Random pinning in a harmonic square lattice: the zero-point energy

Atoms of mass 1 on the infinite square lattice have one displacement x each. A site has 4 neighbours. A bond costs ½K(x_i − x_j)², with K = 1, and each site has a tether ½x². Independently, with probability 1/3, each tether has its stiffness multiplied by 16.
Bound the quantum ground-state energy per atom, e, with ħ = 1.

Bounds and ranges, including those in percent, are rounded outwards (lower ends down, upper ends up). Gaps and other percentages come from the printed bounds.

Let ξ = 1 or 16 be the factor on a tether's stiffness, so that ξ_k = ⟨ξᵏ⟩ = 6, 86, 1366, 21846. With D the force-constant matrix in mass-weighted coordinates, e = ½ tr √D per atom. This is 1.092269 to 1.092270 if every ξ = 1, and 2.233252 to 2.233253 if every ξ = 16. It is jointly concave in the ξ's and, as a trace norm, jointly convex in their square roots. By Jensen's inequality, the uniform crystal with ξ = 6 gives e ≤ 1.573, and that with ξ = 4 = ⟨√ξ⟩² gives e ≥ 1.402. Raising one ξ lowers D^(−1/2), and with it the slope of e in any other, so e is also concave in the probability. Two pure domains thus give e ≥ 2/3 × 1.092269 + 1/3 × 2.233252 ≥ 1.472.

At most μ₀ = 1 mode per atom can have ω > 0. The moments μ_k = tr Dᵏ per atom are sums over closed walks on the atoms. Staying has the weight (4 + ξ)/m, and stepping along a bond −K/m. Using one tether j times brings a factor ξ_j:
μ₁ = 4 + ξ₁ = 10
μ₂ = 20 + 8ξ₁ + ξ₂ = 154
μ₃ = 112 + 60ξ₁ + 12ξ₂ + ξ₃ = 2870
μ₄ = 676 + 448ξ₁ + 112ξ₂ + 8ξ₁² + 16ξ₃ + ξ₄ = 56986

Now 2e sums ω over the modes, and μ_k sums ω²ᵏ. By Hölder's inequality, e ≤ ½√(μ₀μ₁) ≤ 1.5812 and e ≥ ½√(μ₁³/μ₂) ≥ 1.2741. Polynomials that are nonnegative for ω ≥ 0 and have no odd power beyond ω, summed over the modes, do better:
(ω − 2)²(ω − 5)²(ω² + 14ω + 59) = ω⁶ − 68ω⁴ + 2211ω² − 6860ω + 5900 ≥ 0, so 13720e ≤ 5900μ₀ + 2211μ₁ − 68μ₂ + μ₃, or e ≤ 1.4875.
ω(ω − 3)²(ω − 5)²(79ω³ + 1264ω² + 7201ω + 15360) = 79ω⁸ − 5597ω⁶ + 145549ω⁴ − 2066175ω² + 3456000ω ≥ 0, so 6912000e ≥ 2066175μ₁ − 145549μ₂ + 5597μ₃ − 79μ₄, or e ≥ 1.4190.

Such polynomials with n double roots need the moments up to μ_2n, and the best roots are Gauss nodes. The moments are exact, from an expansion in the fluctuations of ξ with the listed number of terms.
n | μ_2n/μ_(2n−1) | terms | e ≥ | e ≤ | gap/upper bound | seconds from n − 1 to n
2 | 19.9 | 22 | 1.4572 | 1.4806 | 1.6% | 0.003
3 | 20.5 | 70 | 1.4684 | 1.4771 | 0.59% | 0.003
4 | 20.6 | 210 | 1.47463 | 1.47611 | 0.10% | 0.004
5 | 20.7 | 610 | 1.47537 | 1.47599 | 0.042% | 0.006
6 | 20.9 | 1732 | 1.475835 | 1.475953 | 0.0080% | 0.01
8 | 21.1 | 13370 | 1.475932 | 1.475945 | 0.00088% | 0.09
9 | 21.2 | 36626 | 1.475939 | 1.475944 | 0.00034% | 0.3
In all, 1.475939 ≤ e ≤ 1.475944.

The random mixture lies 0.226% to 0.228% above two pure domains. At other probabilities, with n = 12:
probability | μ₁ | μ₂ | e ≥ | e ≤ | excess over domains
0.1 | 6.5 | 66.5 | 1.207800 | 1.207801 | 0.118% to 0.119%
0.25 | 8.75 | 122.75 | 1.380392 | 1.380393 | 0.208% to 0.209%
0.5 | 12.5 | 216.5 | 1.666398 | 1.666399 | 0.218% to 0.219%
0.75 | 16.25 | 310.25 | 1.950613 | 1.950614 | 0.133% to 0.134%
0.9 | 18.5 | 366.5 | 2.120375 | 2.120376 | 0.057% to 0.058%